Can H₅⁴⁺ as a piece of the diamond lattice hold together at any size?

Nuclei 1–5, each of charge 1, are fixed at (0,0,0), (1,1,1), (2,2,0), (3,3,1) and (4,4,0), in units of a/√3. An electron in ℝ³, at distances r₁, …, r₅ from them, has H = −½Δ − 1/r₁ − … − 1/r₅ in atomic units. Does its ground energy E(a), plus the nuclear repulsion, ever fall below hydrogen's −0.5? If the charges are multiplied by t, below which t* does some size fall under the scaled atom's −0.5t²?

Bounds are rounded outwards (lower ones down, upper ones up), with coefficients of −1/a² rounded up and sizes after "up to" rounded down. The gap comes from the printed bounds.

The point group C₂v makes the sites within {1,5} and {2,4} equivalent. The repulsion is u/a with u = 4/1 + 3/1.63 + 2/2.52 + 1/3.27, which with exact distances is between 6.93 and 6.94. So H₅⁴⁺ can be bound only where B = a(−0.5 − E) exceeds u.

Large a. For any vector field F, ‖∇ψ + Fψ‖² ≥ 0 shows that E is above the least value of W = potential + ½div F − ½F². Take F radial, of size Z(1 − r²/(0.5a)²), within 0.5a of each nucleus Z, and zero elsewhere. There the other charges Z′, at distances xa, attract by at most Φ/a + Gr/a², with Φ = Σ Z′/x and G = Σ Z′/(x(x − 0.5)). So W ≥ −Z²/2 − Φ/a − Gr/a² + (Z²r²/2 − 2Zr)/(0.5a)². Minimizing over r leaves −Z²/2 − Φ/a − (2 + 0.25G/Z)²/(0.5a²). Outside, W is harmonic, and it jumps up on leaving a sphere, so it is no lower. With exact distances and Φ and G rounded up, E is above the least of these:
site 1: Φ = 1/1 + 1/1.63 + 1/2.52 + 1/3.27 ≈ 2.32 and G = 1/(1×0.5) + 1/(1.63×1.13) + 1/(2.52×2.02) + 1/(3.27×2.77) ≈ 2.85, giving −0.5 − 2.32/a − 14.8/a²;
site 2: Φ = 2/1 + 1/1.63 + 1/2.52 ≈ 3.01 and G = 2/(1×0.5) + 1/(1.63×1.13) + 1/(2.52×2.02) ≈ 4.74, giving −0.5 − 3.01/a − 20.3/a²;
site 3: Φ = 2/1 + 2/1.63 ≈ 3.23 and G = 2/(1×0.5) + 2/(1.63×1.13) ≈ 5.09, giving −0.5 − 3.23/a − 21.5/a².

Small a. E rises with a (Lieb–Simon) from the united atom's −12.5, so B ≤ u up to a = 6.93/12 ≥ 0.57. Birman–Schwinger floors carry that on. They keep 4 shells of Sturmians a site, and overstate the attraction by giving all later shells the next one's strength, 1/5:
E(0.57) ≥ −5.15 covers a ≤ 6.93/4.65, so up to 1.4.
E(1.4) ≥ −2.91 covers a ≤ 6.93/2.41, so up to 2.8.
E(2.8) ≥ −1.9 covers a ≤ 6.93/1.4, so up to 4.9.
E(4.9) ≥ −1.64 covers a ≤ 6.93/1.14, so up to 6.
From 6 on, the large-a formula gives B ≤ 6.9 ≤ 6.93. So no size of this H₅⁴⁺ is bound. With 1, 2 and 3 shells the steps only get to 1.6, 3 and 4.5. It takes 4 steps with 4 shells (0.1 s) and 4 steps with 6 shells (0.2 s).

Charges times t, at size a/t, have t² times the energy and t³ times the repulsion, so t* = sup B/u. (Below it the cluster beats one atom and bare nuclei, though it may still break up in other ways.) The floors below use 12 shells, or where starred Neumann bracketing with a sphere around each nucleus. Between rows E rises, and a²E lies above its chord, being a minimum of functions linear in a. That gives a ceiling on B throughout the stretch from the row before. The last column, from Gaussians, is uncertified.
a | E ≥ | B ≤ | B ≤, throughout | B ≈
0.5 | −5.534 | 2.52 | 2.77 | 2.52
1 | −3.604 | 3.11 | 3.11 | 3.10
1.5 | −2.726 | 3.34 | 3.34 | 3.34
2 | −2.219 | 3.44 | 3.44 | 3.43
2.5 | −1.888 | 3.47 | 3.48 | 3.46
3 | −1.655 | 3.47 | 3.48 | 3.45
4 | −1.356 | 3.43 | 3.49 | 3.38
5 | −1.180 | 3.40 | 3.45 | 3.31
6 | −1.071 | 3.43 | 3.44 | 3.26
8 | −0.9539 | 3.64 | 3.65 | 3.23
10 | −0.9009 | 4.01 | 4.01 | 3.23
12 | −0.8763 | 4.52 | 4.52 | 3.23
15 | −0.8095* | 4.65 | 4.68 | 3.23
Beyond 15, the large-a formula gives B ≤ 4.67. At a = 2.5 a Sturmian trial function has E ≤ −1.876, so B reaches 3.44. The ceiling 4.68 comes from 12 ≤ a ≤ 15, where B is really about 3.23, so most of the slack there is in the floors. So 3.44/6.94 ≤ t* ≤ 4.68/6.93, or t* is in [0.495, 0.676], a gap of 37% of the lower end.